An undecomino in the magnetic field B = 1.5

· · · ■ ·
■ ■ ■ ■ ·
■ ■ ■ ■ ■
· ■ · · ·

These unit squares have the origin at the picture's lower left corner. Bound the lowest eigenvalue λ₁ of the continuum (−i∇ − A)², with curl A = B and hard walls.

Bounds, including that on |A|, are rounded outwards (lower ones down, upper ones up). Percentages come from the printed bounds.

The flux is 1.5×11/2π = 2.63 quanta. Take A = B(−0.6y + 1.2, 0.4x − 1).

hull corner | A/B | squared
(0, 3) | (−0.6, −1) | 1.36
(0, 1) | (0.6, −1) | 1.36
(1, 0) | (1.2, −0.6) | 1.8
(2, 0) | (1.2, −0.2) | 1.48
(5, 1) | (0.6, 1) | 1.36
(5, 2) | (0, 1) | 1
(4, 4) | (−1.2, 0.6) | 1.8
(3, 4) | (−1.2, 0.2) | 1.48

So |A| ≤ 1.35B, and by the triangle inequality no √λₙ moves faster than 1.35 per unit of B. If the bound so carried for level n exceeds Ritz value n − 1, Lehmann–Goerisch restores tight lower bounds below n. Each step thus spends at least one level. At B = 0, where Lehmann–Goerisch starts the chain from Liu's bound on a higher level, 2.8423 ≤ λ₁ ≤ 2.8427. Each row carries one bound to the next field, checks it against the Ritz value below it, and encloses λ₁ there.

at the old B | new B | carried bound | Ritz | λ₁
λ₂₀ ≥ 31.74 | 0.14 | (√31.74 − 0.189)² ≥ 29.64 | λ₁₉ ≤ 29.28 | 2.844 to 2.845
λ₁₉ ≥ 29.08 | 0.15 | (√29.08 − 0.0135)² ≥ 28.93 | λ₁₈ ≤ 28.69 | 2.844 to 2.846
λ₁₈ ≥ 28.51 | 0.28 | (√28.51 − 0.1755)² ≥ 26.66 | λ₁₇ ≤ 26.33 | 2.851 to 2.852
λ₁₇ ≥ 26.15 | 0.37 | (√26.15 − 0.1215)² ≥ 24.92 | λ₁₆ ≤ 24.61 | 2.857 to 2.858
λ₁₆ ≥ 24.47 | 0.44 | (√24.47 − 0.0945)² ≥ 23.54 | λ₁₅ ≤ 23.31 | 2.863 to 2.865
λ₁₄ ≥ 23.02 | 0.51 | (√23.02 − 0.0945)² ≥ 22.12 | λ₁₃ ≤ 21.96 | 2.871 to 2.872
λ₁₃ ≥ 21.77 | 0.64 | (√21.77 − 0.1755)² ≥ 20.16 | λ₁₂ ≤ 20.04 | 2.887 to 2.888
λ₁₂ ≥ 20.01 | 0.83 | (√20.01 − 0.2565)² ≥ 17.78 | λ₁₁ ≤ 17.64 | 2.918 to 2.919
λ₁₁ ≥ 17.59 | 0.89 | (√17.59 − 0.081)² ≥ 16.91 | λ₁₀ ≤ 16.77 | 2.929 to 2.931
λ₁₀ ≥ 16.72 | 1.04 | (√16.72 − 0.2025)² ≥ 15.10 | λ₉ ≤ 15.04 | 2.961 to 2.962
λ₉ ≥ 14.93 | 1.13 | (√14.93 − 0.1215)² ≥ 14.00 | λ₈ ≤ 13.89 | 2.983 to 2.984
λ₇ ≥ 13.67 | 1.4 | (√13.67 − 0.3645)² ≥ 11.10 | λ₆ ≤ 11.01 | 3.057 to 3.058
λ₆ ≥ 10.90 | 1.44 | (√10.90 − 0.054)² ≥ 10.54 | λ₅ ≤ 10.43 | 3.069 to 3.071
λ₅ ≥ 10.34 | 1.5 | (√10.34 − 0.081)² ≥ 9.825 | λ₄ ≤ 9.361 | 3.08890 to 3.08926

After 14 steps with 1666 quintic functions (6.8 s), 3.08890 ≤ λ₁ ≤ 3.08926, a width of 0.15% of the magnetic shift, which is about 3.08926 − 2.8423 = 0.24696. Also 4.607 ≤ λ₂ ≤ 4.608 and 7.071 ≤ λ₃ ≤ 7.074. The Landau bound λ₁ ≥ B reaches 49% of λ₁, and the diamagnetic bound, which is the field-free 2.8423, reaches 92%. Uncertified, the field-free state has the position covariance C ≈ [0.547, 0.026; 0.026, 0.155], so its shift B² det C/tr C ≈ 0.270 in the best linear gauge is 1.09 times the true one.